The cost of spin 9 in As⁵⁺

In atomic units and in the continuum, 28 electrons around a fixed charge 33 have H = Σ (pᵢ²/2 − 33/rᵢ) + Σ 1/rᵢⱼ, with 378 pairs. E is the lowest energy, and E′ the lowest with 23 spins up and 5 down (total spin at least 9). Bound Δ = E′ − E.

Final and intermediate bounds are rounded outwards (lower ones down, upper ones up), with their coefficients rounded in the safe direction. Percentages come from the printed numbers.

1. Bare shells. Each spin has n² places at −1089/(2n²). Freely filled, the shells hold 2, 8, 18. At spin 9 they hold 1, 4, 9, 9 up and 1, 4 down. Without repulsion,
E ≥ −(1089/2)·(2 + 8/4 + 18/9) = −3267,
E′ ≥ −(1089/2)·(2 + 8/4 + 9/9 + 9/16) = −96921/32 ≥ −3029.

2. Screened shells. Let v = δ/(e^(δr) − 1). Lowering the centrifugal 1/r² to v² + δv makes −33v solvable (Eckart), with levels −(33/n − nδ/2)²/2 for all ℓ < n. Once n²δ ≥ 66 a level counts as 0, which is higher. The two fillings give at least
S = −(33 − δ/2)² − 4(33/2 − δ)² − 9(11 − 3δ/2)² = −3267 + 462δ − 49δ²/2;
S′ = −(33 − δ/2)² − 4(33/2 − δ)² − (9/2)(11 − 3δ/2)² = −5445/2 + 627δ/2 − 115δ²/8, if δ ≥ 33/8, which unbinds n = 4 and leaves 9 of the 28 at zero energy.
A cloud with potential Q(1/r − v) turns p²/2 − 33/r into Q/33 of the screened operator plus 1 − Q/33 of the bare one, and each is filled separately.

3. Onsager's inequality. The kernel (1 − e^(−μr))/r < 1/r is positive definite, and completing its square about a potential u(r)/r with u(0) = 0 gives Σ 1/rᵢⱼ ≥ Σ u(rᵢ)/rᵢ − ½∫(u′² + u″²/μ²)dr − 14μ. For u = Q(1 − rv) the integral term is Q²(δ + δ³/(5μ²))(15 − π²)/36, and (15 − π²)/36 < 1/7. Here and below, the rows show each energy's best Q from a scan of integers, and one other.
Q = 28, μ = 1.5δ: E ≥ (28/33)S − (5/33)·3267 − (784/7 + 784/(35·1.5²) + 28·1.5/2)δ ≥ −3267 + 249.0δ − 20.79δ², at least −2522 for δ = 6.
Q = 32, μ = 1.6δ: E ≥ (32/33)S − (1/33)·3267 − (1024/7 + 1024/(35·1.6²) + 28·1.6/2)δ ≥ −3267 + 267.8δ − 23.76δ², at least −2513 for δ = 5.6.
Q = 28, μ = 1.5δ: E′ ≥ (28/33)S′ − (5/33)·3029 − (784/7 + 784/(35·1.5²) + 28·1.5/2)δ ≥ −2769 + 123.0δ − 12.20δ², at least −2459 for δ = 5.
Q = 30, μ = 1.5δ: E′ ≥ (10/11)S′ − (1/11)·3029 − (900/7 + 900/(35·1.5²) + 28·1.5/2)δ ≥ −2751 + 124δ − 13.07δ², at least −2457 for δ = 4.7.

4. Trial states. For this bound, take the fillings 1s² 2p⁶ 2s² 3d¹⁰ 3s² 3p⁶ and 1s² 2p⁶ 2s² 3d⁵ 3s¹ 3p³ 4f⁷ 4s¹ 4p¹, which needn't be the atom's own. Average over determinants and drop exchange. By Newton's theorem each pair repels by at most ⟨1/r⟩ of its later member, so each subshell sees a point charge Z* and can be hydrogenic. Within a nodeless one there is a further factor 1 − C(4n, 2n)/16ⁿ, at most 5/8 for 1s, 0.73 for 2p, 0.78 for 3d and 0.81 for 4f. Some combination of hydrogenic 2p, 3p and 4p is orthogonal to the 2p and 3p already chosen, and serves as 4p with energy at most −Z*²/32; likewise for 2s, 3s, 3p and 4s.
1s²: Z* = 33 − 5/16 = 32.6875, energy −2·32.6875²/2 ≤ −1068
2p⁶: Z* = 33 − 2 − 2.5·0.73 = 29.175, energy −6·29.175²/8 ≤ −638
2s²: Z* = 33 − 8 − 0.5 = 24.5, energy −2·24.5²/8 ≤ −150
3d¹⁰: Z* = 33 − 10 − 4.5·0.78 = 19.49, energy −10·19.49²/18 ≤ −211
3s²: Z* = 33 − 20 − 0.5 = 12.5, energy −2·12.5²/18 ≤ −17
3p⁶: Z* = 33 − 22 − 2.5 = 8.5, energy −6·8.5²/18 ≤ −24
The sum gives E ≤ −2108.
1s²: Z* = 33 − 5/16 = 32.6875, energy −2·32.6875²/2 ≤ −1068
2p⁶: Z* = 33 − 2 − 2.5·0.73 = 29.175, energy −6·29.175²/8 ≤ −638
2s²: Z* = 33 − 8 − 0.5 = 24.5, energy −2·24.5²/8 ≤ −150
3d⁵ (5↑, 0↓): Z* = 33 − 10 − 2·0.78 = 21.44, energy −5·21.44²/18 ≤ −127
3s¹ (1↑, 0↓): Z* = 33 − 15 = 18, energy −18²/18 = −18
3p³ (3↑, 0↓): Z* = 33 − 16 − 1 = 16, energy −3·16²/18 ≤ −42
4f⁷ (7↑, 0↓): Z* = 33 − 19 − 3·0.81 = 11.57, energy −7·11.57²/32 ≤ −29
4s¹ (1↑, 0↓): Z* = 33 − 26 = 7, energy −7²/32 ≤ −1.5
4p¹ (1↑, 0↓): Z* = 33 − 27 = 6, energy −6²/32 ≤ −1.1
The sum is −2074.6, and rounding up, E′ ≤ −2074.

Result: Δ ≥ 2108 − 2457 = −349 and Δ ≤ 2513 − 2074 = 439. The first says less than the trivial Δ ≥ 0, so these bounds don't exclude spin 9 from the ground state. The interval from 0 to 439 is 184% as wide as the bare value of Δ, which step 1 puts at 3267 − 3029 = 238. A numerical mean field gives −2228 and −2181, so Δ ≈ 47 (uncertified).

Second case. The cost of spin 6 in Nb¹³⁺. 28 electrons around a fixed charge 41 have H = Σ (pᵢ²/2 − 41/rᵢ) + Σ 1/rᵢⱼ, with 378 pairs. E is the lowest energy, and E′ the lowest with 20 spins up and 8 down (total spin at least 6).

1. Bare shells. Each spin has n² places at −1681/(2n²). Freely filled, the shells hold 2, 8, 18. At spin 6 they hold 1, 4, 9, 6 up and 1, 4, 3 down. Without repulsion,
E ≥ −(1681/2)·(2 + 8/4 + 18/9) = −5043,
E′ ≥ −(1681/2)·(2 + 8/4 + 12/9 + 6/16) = −230297/48 ≥ −4798.

2. Screened shells. The two fillings give at least
S = −(41 − δ/2)² − 4(41/2 − δ)² − 9(41/3 − 3δ/2)² = −5043 + 574δ − 49δ²/2;
S′ = −(41 − δ/2)² − 4(41/2 − δ)² − 6(41/3 − 3δ/2)² = −13448/3 + 451δ − 71δ²/4, if δ ≥ 41/8, which unbinds n = 4 and leaves 6 of the 28 at zero energy.

3. Onsager's inequality. The kernel (1 − e^(−μr))/r < 1/r is positive definite, and completing its square about a potential u(r)/r with u(0) = 0 gives Σ 1/rᵢⱼ ≥ Σ u(rᵢ)/rᵢ − ½∫(u′² + u″²/μ²)dr − 14μ.
Q = 28, μ = 1.5δ: E ≥ (28/41)S − (13/41)·5043 − (784/7 + 784/(35·1.5²) + 28·1.5/2)δ ≥ −5043 + 249.0δ − 16.74δ², at least −4118 for δ = 7.4.
Q = 32, μ = 1.6δ: E ≥ (32/41)S − (9/41)·5043 − (1024/7 + 1024/(35·1.6²) + 28·1.6/2)δ ≥ −5043 + 267.8δ − 19.13δ², at least −4106 for δ = 7.
Q = 28, μ = 1.5δ: E′ ≥ (28/41)S′ − (13/41)·4798 − (784/7 + 784/(35·1.5²) + 28·1.5/2)δ ≥ −4583 + 165.0δ − 12.13δ², at least −4022 for δ = 6.8.
Q = 30, μ = 1.5δ: E′ ≥ (30/41)S′ − (11/41)·4798 − (900/7 + 900/(35·1.5²) + 28·1.5/2)δ ≥ −4568 + 169δ − 12.99δ², at least −4019 for δ = 6.5.

4. Trial states.
1s²: Z* = 41 − 5/16 = 40.6875, energy −2·40.6875²/2 ≤ −1655
2p⁶: Z* = 41 − 2 − 2.5·0.73 = 37.175, energy −6·37.175²/8 ≤ −1036
2s²: Z* = 41 − 8 − 0.5 = 32.5, energy −2·32.5²/8 ≤ −264
3d¹⁰: Z* = 41 − 10 − 4.5·0.78 = 27.49, energy −10·27.49²/18 ≤ −419
3s²: Z* = 41 − 20 − 0.5 = 20.5, energy −2·20.5²/18 ≤ −46
3p⁶: Z* = 41 − 22 − 2.5 = 16.5, energy −6·16.5²/18 ≤ −90
The sum gives E ≤ −3510.
1s²: Z* = 41 − 5/16 = 40.6875, energy −2·40.6875²/2 ≤ −1655
2p⁶: Z* = 41 − 2 − 2.5·0.73 = 37.175, energy −6·37.175²/8 ≤ −1036
2s²: Z* = 41 − 8 − 0.5 = 32.5, energy −2·32.5²/8 ≤ −264
3d⁸ (5↑, 3↓): Z* = 41 − 10 − 3.5·0.78 = 28.27, energy −8·28.27²/18 ≤ −355
3s¹ (1↑, 0↓): Z* = 41 − 18 = 23, energy −23²/18 ≤ −29
3p³ (3↑, 0↓): Z* = 41 − 19 − 1 = 21, energy −3·21²/18 ≤ −73
4f⁶ (6↑, 0↓): Z* = 41 − 22 − 2.5·0.81 = 16.975, energy −6·16.975²/32 ≤ −54
The sum gives E′ ≤ −3466.

Result: Δ ≥ 3510 − 4019 = −509 and Δ ≤ 4106 − 3466 = 640. The first says less than the trivial Δ ≥ 0, so these bounds don't exclude spin 6 from the ground state. The interval from 0 to 640 is 261% as wide as the bare value of Δ, which step 1 puts at 5043 − 4798 = 245. A numerical mean field gives −3698 and −3635, so Δ ≈ 63 (uncertified).